Bottom of the lowest band, from local energies, in a one-dimensional lattice without a centre of inversion

A particle in the infinite continuum has H = −∇² + V, where

V = 0.3 C₁ − 0.2 C₂ − 0.1 C₃ − 0.2 C₄
C₁ = sin x
C₂ = cos 2x
C₃ = sin 2x
C₄ = cos 3x

Here x is the position times the lattice's wave number b, and energies are in units of ħ²b²/2m. Bound the least energy E₀, which is measured from V's mean.

Bounds are rounded outwards (lower ones down, upper ones up). Percentages come from the printed numbers.

Term by term V ≥ −(0.3×1 + 0.2×1 + 0.1×1 + 0.2×1) = −0.8, and subdividing the cell proves V ≥ v = −0.468. To improve on E₀ ≥ −0.468, write H = (∇ + ∇S)†·(∇ + ∇S) + ε, with S real and periodic. Here ε = V + ∇²S − |∇S|² is the local energy of exp(−S). The first term is nonnegative and annihilates exp(−S), so min ε ≤ E₀ ≤ max ε (Barta).

Build S from C₁, C₂, C₃ and C₄. Each symmetrized wave C below has −∇²C = tC, so its coefficient in ∇Cᵢ·∇Cⱼ is that in CᵢCⱼ times (tᵢ + tⱼ − t)/2.

wave | t | size at most
C₁ | 1 | 1
C₂ | 4 | 1
C₃ | 4 | 1
C₄ | 9 | 1
C₅ = cos x | 1 | 1
C₆ = sin 3x | 9 | 1
C₇ = cos 4x | 16 | 1
C₈ = sin 4x | 16 | 1
C₉ = cos 5x | 25 | 1
C₁₀ = sin 5x | 25 | 1
C₁₁ = cos 6x | 36 | 1

C₁² = 1/2 − (1/2) C₂, so |∇C₁|² = 1/2 + (1/2) C₂
C₁C₂ = −(1/2) C₁ + (1/2) C₆, so ∇C₁·∇C₂ = −C₁ − C₆
C₁C₃ = (1/2) C₅ − (1/2) C₄, so ∇C₁·∇C₃ = C₅ + C₄
C₁C₄ = −(1/2) C₃ + (1/2) C₈, so ∇C₁·∇C₄ = −(3/2) C₃ − (3/2) C₈
C₂² = 1/2 + (1/2) C₇, so |∇C₂|² = 2 − 2 C₇
C₂C₃ = (1/2) C₈, so ∇C₂·∇C₃ = −2 C₈
C₂C₄ = (1/2) C₅ + (1/2) C₉, so ∇C₂·∇C₄ = 3 C₅ − 3 C₉
C₃² = 1/2 − (1/2) C₇, so |∇C₃|² = 2 + 2 C₇
C₃C₄ = −(1/2) C₁ + (1/2) C₁₀, so ∇C₃·∇C₄ = −3 C₁ − 3 C₁₀
C₄² = 1/2 + (1/2) C₁₁, so |∇C₄|² = 9/2 − (9/2) C₁₁

For S = s₁C₁ + s₂C₂ + s₃C₃ + s₄C₄, ε has mean −0.5 s₁² − 2 s₂² − 2 s₃² − 4.5 s₄², and its terms include C₁ times 0.3 − s₁ + 2 s₁s₂ + 6 s₃s₄, C₂ times −0.2 − 4 s₂ − 0.5 s₁², C₃ times −0.1 − 4 s₃ + 3 s₁s₄ and C₄ times −0.2 − 9 s₄ − 2 s₁s₃.

The coefficients 0.3, −0.05, −0.025 and −1/45 would make ∇²S cancel V. Tuned for a term-by-term estimate, S = 0.27 C₁ − 0.059 C₂ − 0.029 C₃ − 0.02 C₄ gives
ε = −0.046894 + 0.00162 C₁ − 0.00045 C₂ − 0.0002 C₃ − 0.00434 C₄ + 0.00858 C₅ − 0.03186 C₆ + 0.00528 C₇ − 0.009356 C₈ + 0.00708 C₉ + 0.00348 C₁₀ + 0.0018 C₁₁.
The waves add up to at most 0.07405 in size, so E₀ ≥ −0.1210.

Tuned for the true minimum, S = 0.24 C₁ − 0.049 C₂ − 0.032 C₃ − 0.019 C₄ gives
ε = −0.0372745 + 0.040128 C₁ − 0.0328 C₂ + 0.01432 C₃ − 0.01364 C₄ + 0.009774 C₅ − 0.02352 C₆ + 0.002754 C₇ − 0.007408 C₈ + 0.005586 C₉ + 0.003648 C₁₀ + 0.0016245 C₁₁.
At x = 3π/2, ε ≈ −0.0706, and subdivision proves −0.0716 ≤ ε ≤ 0.081 everywhere.

Since min ε is concave in S, it can be maximized numerically, and then proved by subdivision. The listed waves join S in order of their terms' sizes in the last ε above. The shortfall is measured from the upper end of −0.047159 ≤ E₀ ≤ −0.047158, which Ritz's method and a Schur complement give in 53 fully symmetric functions (the ground state is positive, so it has that symmetry).

waves in S | rounded coefficients of C₁, C₂, C₃, C₄ | E₀ ≥ | relative shortfall | time
C₁, C₂, C₃ and C₄ | 0.24, −0.049, −0.031, −0.019 | −0.0692 | 47% | 9 ms
+ C₅, C₆ | 0.26, −0.056, −0.030, −0.020 | −0.0564 | 20% | 14 ms
+ C₈, C₉, C₁₀ | 0.26, −0.057, −0.029, −0.020 | −0.0528 | 12% | 26 ms
+ C₇, C₁₁ | 0.27, −0.058, −0.029, −0.020 | −0.04814 | 2.1% | 30 ms
+ 11 more from the previous row's ε | 0.27, −0.058, −0.029, −0.020 | −0.04771 | 1.2% | 47 ms

Add one wave to C₁, C₂, C₃ and C₄ and optimize again, for six of the seven others. C₆ with a rounded coefficient of −0.0024 gives E₀ ≥ −0.0599 (removing 42% of the shortfall), C₇ with −0.00071 gives −0.0636 (25%) and C₉ with 0.00014 gives −0.0686 (2.7%). C₅, C₈ and C₁₀ each remove little or nothing.

Second-order perturbation theory gives −0.3²×(1/2)/1 − 0.2²×(1/2)/4 − 0.1²×(1/2)/4 − 0.2²×(1/2)/9 ≈ −0.05347, which is provably too low, by about 13% of |E₀|.